He₂³⁺ at a bond length of 3, lowest πu state: a moment bootstrap for the energy, and which identities to add

An electron moves around two fixed nuclei on the z axis: A, of charge 2, at z = −1.5, and B, of charge 2, at z = 1.5. Its distances are a from A and b from B. E is the lowest level with angular momentum 1 about the z axis. In atomic units, without the constant Coulomb energy between A and B,
  H = −∇²/2 + V, with V = −2/a − 2/b.
A large variational calculation gives E ≈ −1.187966 (computed), and the continuum for this symmetry starts at 0. The task is to prove a lower bound without a basis set.

The configurations are |a − b| ≤ 3 ≤ a + b. Let c = (a² + b² − 9)/(2ab), the cosine of the angle between the directions to A and B. The lowest state is unique and has no nodes beyond those that its symmetry forces, so it is χ times a function of a and b that is symmetric in a and b, where χ = x + iy. As ∇²χ = 0, ∇²(χf) = χΔf, where Δf = ∇²f + 2∇χ·∇f/χ. Then
  |∇a|² = 1, |∇b|² = 1, ∇a·∇b = c, Δa = 4/a, Δb = 4/b.

Let ψ be the lowest state, ⟨X⟩ the mean of X with weight |ψ|², and g = ∇ ln(ψ/χ). For any function f, ⟨f(H − E)⟩ = 0, which after integrating by parts reads
  ⟨f|g|²/2 + f(V − E) − Δf/4⟩ = 0.
For any vector field Y, integrating by parts gives
  ⟨Y·g + div Y/2⟩ = 0,
where div includes the weight |χ|², so that div(h∇v) = ∇h·∇v + hΔv. Here Y and ∇f must stay bounded near the charges, have no jumps, and grow at most like a power, so that no boundary term is left. The bootstrap keeps a few of these identities, forgets that they come from a wave function, and allows any probability distribution of the configuration and of g that satisfies them. The bound is the lowest energy of any allowed distribution. An identity that this distribution already satisfies can't improve it alone. One that it violates may not either, if other distributions tie with it. To prove a bound, add the identities with multipliers, so that f and Y become sums. Completing the square in g gives
  ⟨f(V − E) − Δf/4 + div Y/2 − |Y|²/(2f)⟩ ≤ 0, provided that f ≥ 0.
So if the function in these brackets is nowhere negative with E₀ in place of E, then (E − E₀)⟨f⟩ ≥ 0, and E ≥ E₀. “Proved” means that this was verified rigorously for all configurations by Bernstein subdivision. Proved bounds are rounded down, and the gaps and their percentages come from the bounds and E as printed. Limits are for ε → 0⁺, and a vanishing probability can still add to a mean that is large there. The distributions are rounded, so they meet even the kept identities only to within about 3% of their terms.

Each round scans a list of 16 simple identities for single additions, taking each f with its matching Y. It also looks for groups, by adding all the identities up to some degree and, if they gain, dropping the least useful in turn. It sets aside additions that gain too little, are numerically doubtful, or would bring more than 6 new identities or 17 in all. Of the rest it keeps the one with the largest estimate of ln(old gap/new gap)/(n + 1), even if another has a better bound. Here n is the number of identities added, and the gap is to the computed E. Any other additions shown are picked afterwards, and only if their bounds are worse and don't nearly tie. The tests on the distributions also come afterwards, and play no part in the choice.

Start with (1) and (2):
  (1) f = 1: ⟨|g|²⟩/2 − 2⟨1/a⟩ − 2⟨1/b⟩ − E = 0.
  (2) Y = ∇a + ∇b: ⟨∇a·g⟩ + ⟨∇b·g⟩ + 2⟨1/a⟩ + 2⟨1/b⟩ = 0.
With f = 1 and Y = ∇a + ∇b, E ≥ −2 is proved, which leaves a gap of 0.81 to the computed E.
The allowed distribution with the lowest energy is about this one (computed), which no wave function has:
  probability 1 at a = 5, b = 2 (on the axis, on the side of B), with g = −∇a − ∇b
  probability 1.3ε at a = 3 + ε, b = ε (at B), with g = −∇a − ∇b

Round 1. Some of the candidate identities, tested on this distribution with E = −2:
  (3) f = ab: ⟨ab|g|²⟩/2 − ⟨a/b⟩ − ⟨b/a⟩ − 2⟨a⟩ − 2⟨b⟩ − ⟨c⟩/2 − E⟨ab⟩ = 0.
    Here the left side is 20.0 − 6.4 − 0.4 − 10.0 − 4.0 − 0.5 + 20.0 ≈ 18.7.
  (4) Y = ab∇a + ab∇b: ⟨ab∇a·g⟩ + ⟨ab∇b·g⟩ + ⟨a(5 + c)⟩/2 + ⟨b(5 + c)⟩/2 = 0.
    Here the left side is −20.0 − 20.0 + 15.0 + 6.0 ≈ −19.0.
  (5) f = a + b: ⟨(a + b)|g|²⟩/2 − ⟨1/a⟩ − ⟨1/b⟩ − 4 − 2⟨a/b⟩ − 2⟨b/a⟩ − E⟨a + b⟩ = 0.
    Here the left side is 14.0 − 0.2 − 1.8 − 4.0 − 12.8 − 0.8 + 14.0 ≈ 8.4.
  (6) Y = a∇b + b∇a: ⟨b∇a·g⟩ + ⟨a∇b·g⟩ + 2⟨a/b⟩ + 2⟨b/a⟩ + ⟨c⟩ = 0.
    Here the left side is −4.0 − 10.0 + 12.8 + 0.8 + 1.0 ≈ 0.6.
Adding identities to those kept so far would give (computed):
  (3) and (4): no gain (meaning under about 1% of what is left to gain)
  (5) and (6): E ≥ −1.23
Keep (5) and (6). Leaving one of them out would give, for example (computed):
  (5) alone: no gain
With f = 1 + 2.2a + 2.2b and Y = (1.82 + 3b)∇a + (1.82 + 3a)∇b, E ≥ −1.231 is proved, which leaves a gap of 0.043.
The allowed distribution with the lowest energy is about this one (computed), which no wave function has:
  probability 0.54 at a = 4.6, b = 1.6 (on the axis, on the side of B), with g = −0.452∇a − 1.07∇b
  probability 0.46 at a = 2.01, b = 1.45 (on the side of B), with g = −0.716∇a − 0.912∇b

Round 2. Some of the candidate identities, tested on this distribution with E = −1.231:
  (7) Y = a∇a + b∇b: ⟨a∇a·g⟩ + ⟨b∇b·g⟩ + 5 = 0.
    Here the left side is −4.03 − 1.69 + 5.00 ≈ −0.72.
  (3) as above.
    Here the left side is 5.08 − 2.19 − 0.52 − 6.82 − 3.06 − 0.16 + 6.54 ≈ −1.13.
  (4) as above.
    Here the left side is −6.41 − 6.80 + 9.54 + 4.10 ≈ 0.43.
Adding identities to those kept so far would give (computed):
  (7): E ≥ −1.205
  (3) and (4): no gain
Keep (7). With f = 1 + 0.168a + 0.168b and Y = (0.708 − 0.11a + 0.37b)∇a + (0.708 + 0.37a − 0.11b)∇b, E ≥ −1.2057 is proved, which leaves a gap of 0.018.
The allowed distribution with the lowest energy is about this one (computed), which no wave function has:
  probability 0.943 at a = 3.07, b = 1.47 (on the side of B), with g = −0.519∇a − 0.954∇b
  probability 0.057 at a = 5.7, b = 2.7 (on the axis, on the side of B), with g = −0.448∇a − 1.05∇b
  probability 0.15ε at a = 1/ε + 3, b = 1/ε (far away, on the axis, on the side of B), with g = −0.774∇a − 0.774∇b

Round 3. Some of the candidate identities, tested on this distribution with E = −1.2057:
  (8) f = a² + b²: ⟨(a² + b²)|g|²⟩/2 − 5 − 2⟨a²/b⟩ − 2⟨a⟩ − 2⟨b²/a⟩ − 2⟨b⟩ − E⟨a² + b²⟩ = 0.
    Here the left side tends to +∞.
  (9) Y = a²∇b + b²∇a: ⟨b²∇a·g⟩ + ⟨a²∇b·g⟩ + 2⟨a²/b⟩ + 2⟨b²/a⟩ + ⟨ac⟩ + ⟨bc⟩ = 0.
    Here the left side tends to −∞.
  (3) as above.
    Here the left side tends to +∞.
  (4) as above.
    Here the left side tends to −∞.
  (10) Y = a²∇a + b²∇b: ⟨a²∇a·g⟩ + ⟨b²∇b·g⟩ + 3⟨a⟩ + 3⟨b⟩ = 0.
    Here the left side tends to −∞.
  (11) f = a³ + b³: ⟨(a³ + b³)|g|²⟩/2 − 9⟨a⟩/2 − 9⟨b⟩/2 − 2⟨a³/b⟩ − 2⟨a²⟩ − 2⟨b³/a⟩ − 2⟨b²⟩ − E⟨a³ + b³⟩ = 0.
    Here the left side tends to +∞.
  (12) Y = a³∇b + b³∇a: ⟨b³∇a·g⟩ + ⟨a³∇b·g⟩ + 2⟨a³/b⟩ + 2⟨b³/a⟩ + 3⟨a²c⟩/2 + 3⟨b²c⟩/2 = 0.
    Here the left side tends to −∞.
  (13) Y = a³∇a + b³∇b: ⟨a³∇a·g⟩ + ⟨b³∇b·g⟩ + 7⟨a²⟩/2 + 7⟨b²⟩/2 = 0.
    Here the left side tends to −∞.
Adding identities to those kept so far would give (computed):
  (3) and (4): E ≥ −1.1986
  (8), (9) and (10): E ≥ −1.1922
  (11), (12) and (13): E ≥ −1.1940
Keep (8), (9) and (10). Leaving one of them out would give, for example (computed):
  (8) and (9) alone: E ≥ −1.1958
  (8) and (10) alone: E ≥ −1.1946
With f = 1 − 0.126a − 0.126b + 0.0266a² + 0.0266b² and Y = (0.5614 − 0.143a + 0.034b + 0.017a² + 0.015b²)∇a + (0.5614 + 0.034a − 0.143b + 0.015a² + 0.017b²)∇b, E ≥ −1.1924 is proved, which leaves a gap of 0.0044.
The allowed distribution with the lowest energy is about this one (computed), which no wave function has:
  probability 0.585 at a = 2.83, b = 1.28 (on the side of B), with g = −0.489∇a − 0.843∇b
  probability 0.35 at a = 3.69, b = 2.78 (on the side of B), with g = −0.632∇a − 0.83∇b
  probability 0.065 at a = 5.4, b = 2.4 (on the axis, on the side of B), with g = −0.479∇a − 0.991∇b
  probability 0.011ε at a = 3 + ε, b = ε (at B), with g = −0.331∇a − 0.927∇b

Round 4. Some of the candidate identities, tested on this distribution with E = −1.1924:
  (3) as above.
    Here the left side is 5.08 − 1.94 − 0.56 − 6.60 − 3.76 − 0.16 + 7.81 ≈ −0.13.
  (4) as above.
    Here the left side is −6.50 − 7.46 + 8.88 + 5.10 ≈ 0.02.
  (14) f = a²b + ab²: ⟨(a²b + ab²)|g|²⟩/2 − ⟨a²/b⟩ − 5⟨a⟩/2 − ⟨b²/a⟩ − 5⟨b⟩/2 − 2⟨a²⟩ − 4⟨ab⟩ − ⟨ac⟩ − 2⟨b²⟩ − ⟨bc⟩ − E⟨a²b + ab²⟩ = 0.
    Here the left side is 31.5 − 6.3 − 8.2 − 1.1 − 4.7 − 22.7 − 26.2 − 1.3 − 8.1 − 0.8 + 45.9 ≈ −2.0.
  (15) Y = a²b∇b + ab²∇a: ⟨ab²∇a·g⟩ + ⟨a²b∇b·g⟩ + 5⟨a²⟩/2 + 5⟨b²⟩/2 + 2⟨abc⟩ = 0.
    Here the left side is −15.8 − 28.0 + 28.4 + 10.1 + 6.4 ≈ 1.1.
  (16) Y = a²b∇a + ab²∇b: ⟨a²b∇a·g⟩ + ⟨ab²∇b·g⟩ + 6⟨ab⟩ + ⟨a²c⟩/2 + ⟨b²c⟩/2 = 0.
    Here the left side is −25.1 − 17.5 + 39.3 + 2.6 + 1.0 ≈ 0.3.
  (11) as above.
    Here the left side is 41.0 − 14.8 − 8.5 − 42.5 − 22.7 − 5.3 − 8.1 + 60.5 ≈ −0.4.
  (12) as above.
    Here the left side is −10.5 − 48.1 + 42.5 + 5.3 + 7.8 + 3.1 ≈ 0.1.
  (13) as above.
    Here the left side is −42.4 − 11.5 + 39.7 + 14.1 ≈ −0.1.
Adding identities to those kept so far would give (computed):
  (3) and (4): E ≥ −1.1898
  (14), (15) and (16): E ≥ −1.1908
  (11), (12) and (13): E ≥ −1.1922
Keep (3) and (4). Leaving one of them out would give, for example (computed):
  (3) alone: E ≥ −1.1921
  (4) alone: no gain
With f = 1 + 0.0014a + 0.0014b + 0.022a² − 0.04ab + 0.022b² and Y = (0.5914 − 0.081a + 0.138b + 0.012a² − 0.031ab + 0.016b²)∇a + (0.5914 + 0.138a − 0.081b + 0.016a² − 0.031ab + 0.012b²)∇b, E ≥ −1.18987 is proved, which leaves a gap of 0.0019.
The allowed distribution with the lowest energy is about this one (computed), which no wave function has:
  probability 0.577 at a = 2.7, b = 1.4 (on the side of B), with g = −0.536∇a − 0.826∇b
  probability 0.38 at a = 4.2, b = 2.76 (on the side of B), with g = −0.55∇a − 0.873∇b
  probability 0.043 at a = 3.7, b = 0.7 (on the axis, on the side of B), with g = −0.395∇a − 0.98∇b

Round 5. Some of the candidate identities, tested on this distribution with E = −1.18987:
  (11) as above.
    Here the left side is 39.9 − 14.9 − 8.5 − 42.8 − 23.0 − 5.0 − 8.1 + 61.0 ≈ −1.4.
  (13) as above.
    Here the left side is −42.1 − 11.4 + 40.2 + 14.2 ≈ 0.9.
  (14) as above.
    Here the left side is 31.6 − 6.3 − 8.3 − 1.1 − 4.7 − 23.0 − 26.8 − 1.3 − 8.1 − 0.8 + 47.7 ≈ −1.1.
  (15) as above.
    Here the left side is −16.0 − 28.8 + 28.7 + 10.1 + 6.5 ≈ 0.5.
  (16) as above.
    Here the left side is −25.4 − 18.0 + 40.2 + 2.7 + 1.0 ≈ 0.5.
Adding identities to those kept so far would give (computed):
  (11) and (13): E ≥ −1.18932
  (14), (15) and (16): E ≥ −1.18958
Keep (11) and (13). Leaving one of them out would give, for example (computed):
  (11) alone: no gain
With f = 1 + 0.2923a + 0.2923b − 0.012a² − 0.102ab − 0.012b² + 0.00325a³ + 0.00325b³ and Y = (0.65486 + 0.102a + 0.3392b − 0.036a² − 0.08ab + 0.02b² + 0.005a³)∇a + (0.65486 + 0.3392a + 0.102b + 0.02a² − 0.08ab − 0.036b² + 0.005b³)∇b, E ≥ −1.18937 is proved, which leaves a gap of 0.0014.
The allowed distribution with the lowest energy is about this one (computed), which no wave function has:
  probability 0.557 at a = 2.69, b = 1.37 (on the side of B), with g = −0.549∇a − 0.847∇b
  probability 0.38 at a = 4, b = 2.8 (on the side of B), with g = −0.553∇a − 0.842∇b
  probability 0.037 at a = 3.66, b = 0.66 (on the axis, on the side of B), with g = −0.413∇a − 1.01∇b
  probability 0.026 at a = 5.7, b = 2.7 (on the axis, on the side of B), with g = −0.397∇a − 1.02∇b
  probability 0.17ε³ at a = 1/ε + 3, b = 1/ε (far away, on the axis, on the side of B), with g = −0.769∇a − 0.769∇b

Round 6. Some of the candidate identities, tested on this distribution with E = −1.18937:
  (15) as above.
    Here the left side is −16.7 − 29.3 + 28.6 + 10.6 + 6.7 ≈ −0.1.
  (14) as above.
    Here the left side is 32.1 − 6.2 − 8.3 − 1.2 − 4.8 − 22.9 − 27.2 − 1.3 − 8.5 − 0.8 + 49.2 ≈ 0.1.
  (12) as above.
    Here the left side is −11.1 − 48.3 + 42.3 + 5.4 + 8.1 + 3.3 ≈ −0.3.
  (16) as above.
    Here the left side is −26.0 − 18.7 + 40.8 + 2.7 + 1.1 ≈ −0.1.
Adding identities to those kept so far would give (computed):
  (15): E ≥ −1.18927
  (12): no gain
  (14), (15) and (16): E ≥ −1.18904
Keep (14), (15) and (16). Leaving one of them out would give, for example (computed):
  (14) and (15) alone: E ≥ −1.18912
  (14) and (16) alone: E ≥ −1.18911
With f = 1 + 0.28026a + 0.28026b − 0.02827a² − 0.1326ab − 0.02827b² + 0.0044a³ + 0.0054a²b + 0.0054ab² + 0.0044b³ and Y = (0.63523 + 0.106a + 0.304b − 0.041a² − 0.11ab + 0.014b² + 0.005a³ + 0.006a²b + 0.004ab²)∇a + (0.63523 + 0.304a + 0.106b + 0.014a² − 0.11ab − 0.041b² + 0.004a²b + 0.006ab² + 0.005b³)∇b, E ≥ −1.18908 is proved, which leaves a gap of 0.0011.
One more round was tried, but did not end in a better proved bound.

With 15 identities, the gap is 0.14% of the first one, and 0.094% of the binding energy.